The vertical singlet–triplet gap of GeC, by partitioning

GeC has a bond of 1.80 Å, with z pointing from Ge to C. Ĥ is the Coulomb Hamiltonian of 8 electrons (30 more are frozen) in 8 orbitals: 8σ² 9σ² 4π³ 10σ¹ of Hartree–Fock (ROHF) in cc-pVTZ, and the 3 virtual combinations closest to the STO-3G space. Its rounded integrals define a finite-basis problem, not the continuum one. Energies are in mEh, with totals counted from E(ROHF) = −2113.102 Eh. The spin-averaged Fock levels are 8σ −818 (60% on C), 9σ −477 (84% on Ge), 4π −315/−161, 10σ −192 (85% on C), 5π 153/162 and 11σ 490 (62% on Ge). Percentages are uncertified weights of orbitals on atoms and, below, of vectors in excitations i → a of the ROHF determinant (only the largest are listed). The active orbitals are then relaxed to minimize the mean energy of the two states below (CASSCF), and keep their names.

Bound G = E(triplet) − E(singlet) between the lowest states of each spin in these orbitals (labels in C₂v), from growing sets of perturbatively selected configurations. Bounds are rounded outwards. Widths are taken from the printed bounds; other table entries, intermediate steps and diagnostics use unrounded values.

As an exception, the bounds on G come from the printed bounds on the two energies. The Ritz bound U is rounded up.

Each set starts from the heaviest configuration in its spin's lowest state, as found by an untimed diagonalization. The kept configurations give a Ritz bound U, with residual r. Replacing Ĥ's block among the others by anything smaller gives a lower bound, as a small Schur complement. Two choices are a flat floor q, and a scaled diagonal U + κ(D − U), with D each configuration's mean energy. The best q and κ are found from that whole block, and proved by Cholesky factorizations. For small r, the scaled bound is usually about U − e₂/κ, where e₂ = Σr²/(D − U) is the second-order correction.

The singlet (492 ¹A₁ states) starts from 10σ → 4π. Left outside is a state that is 83% 4π → 10σ, too low for a useful κ. With a residual norm of 365.58 and q = −26, the flat bound is 52.16 − √(78.16² + 365.58²) ≈ −321.7.
kept | ms | U | ‖r‖ | q | flat bound | e₂ | κ | scaled bound | state that limits κ
1 | 32 | 130.4 | 366 | −26 | −321.7 | – | – | – | 83% 4π → 10σ
5 | 30 | 53.2 | 282 | 37 | −271.5 | – | – | – | 39% 9σ → 4π
15 | 62 | 9.8 | 217 | 184 | −248.4 | 44.8 | 0.24 | −241.2 | 24% 9σ² → 4π 10σ
45 | 84 | −32.6 | 186 | 223 | −196.8 | 29.0 | 0.32 | −176.3 | 37% 9σ² → 4π 10σ
104 | 74 | −57.0 | 141 | 333 | −265.9 | 13.5 | 0.49 | −117.9 | 32% 9σ² 4π → 10σ 5π²
222 | 160 | −70.5 | 66.9 | 629 | −79.9 | 2.47 | 0.62 | −75.6 | 36% 9σ 4π → 10σ 11σ
With 104 kept, the scaled bound is 45 under the uncertified −73.333, and the flat one 190. Plain U − e₂ is no bound: with 15 kept it gives −35.0, above that −73.333.

The triplet (592 ³B₂ states) starts from ROHF's occupations. Its largest second-order terms are 61.5 (4π² → 5π²), 15.6 (8σ 4π → 5π 11σ) and 13.1 (9σ 4π → 10σ 5π). With a residual norm of 305.17 and q = 31, the flat bound is 19.81 − √(11.19² + 305.17²) ≈ −285.6.
kept | ms | U | ‖r‖ | q | flat bound | e₂ | κ | scaled bound | state that limits κ
1 | 94 | 8.7 | 305 | 31 | −285.6 | 142 | 0.06 | −273.3 | 36% 4π → 5π
5 | 98 | −33.7 | 229 | 34 | −239.4 | 59.0 | 0.16 | −202.9 | 38% 9σ → 10σ
22 | 94 | −53.2 | 203 | 114 | −273.3 | 40.2 | 0.38 | −201.0 | 52% 9σ → 10σ
50 | 94 | −73.8 | 159 | 115 | −221.9 | 19.5 | 0.45 | −119.4 | 40% 4π → 5π
124 | 130 | −89.5 | 87.4 | 287 | −114.4 | 4.79 | 0.56 | −99.1 | 48% 9σ 4π → 10σ 5π
266 | 300 | −93.1 | 48.3 | 294 | −100.7 | 1.30 | 0.59 | −95.6 | 48% 9σ 4π → 10σ 5π
With 124 kept, the scaled bound is 4.5 under the uncertified −94.593, and the flat one 20. Plain U − e₂ is no bound: with 5 kept it gives −92.7, above that −94.593. Ignoring the signs outside the kept 124, as Gershgorin's discs do, would cut κ from 0.56 to −0.40.

Factorizations show that no other symmetry of either spin in this space falls below its bound. Row by row, with the better lower bound, G lies in [−403.7, 330.4], [−256.1, 237.8], [−210.8, 188.0], [−86.8, 102.5], [−42.1, 28.4] and [−25.1, −17.5]. The last is [−0.69, −0.47] eV, with a width of 36% of the uncertified |G| = 21.26 mEh. In this space the triplet is lower, as row 6 is the first to show.

Varying Ge–C, with new orbitals and about 45% kept:
Ge–C | singlet | energy | triplet | energy | G
1.60 Å | ¹A₁, 52% 10σ → 4π | [−59.9, −57.5] | ³B₂, 87% ROHF's occupations | [−59.7, −57.8] | [−2.2, 2.1]
1.80 Å | ¹A₁, 52% 10σ → 4π | [−75.6, −70.5] | ³B₂, 84% ROHF's occupations | [−95.6, −93.1] | [−25.1, −17.5]
2.10 Å | ¹A₁, 74% 4π → 10σ | [−103.1, −47.3] | ³B₂, 73% ROHF's occupations | [−76.6, −72.8] | [−29.3, 30.3]
2.40 Å | ¹A₁, 52% 4π → 10σ | [−69.6, −21.7] | ³B₂, 52% ROHF's occupations | [−40.4, −34.2] | [−18.7, 35.4]
2.90 Å | ¹A₂, 34% 4π → 11σ | [12.3, 14.9] | ³A₂, 30% 4π → 11σ | [8.4, 11.6] | [−6.5, −0.7]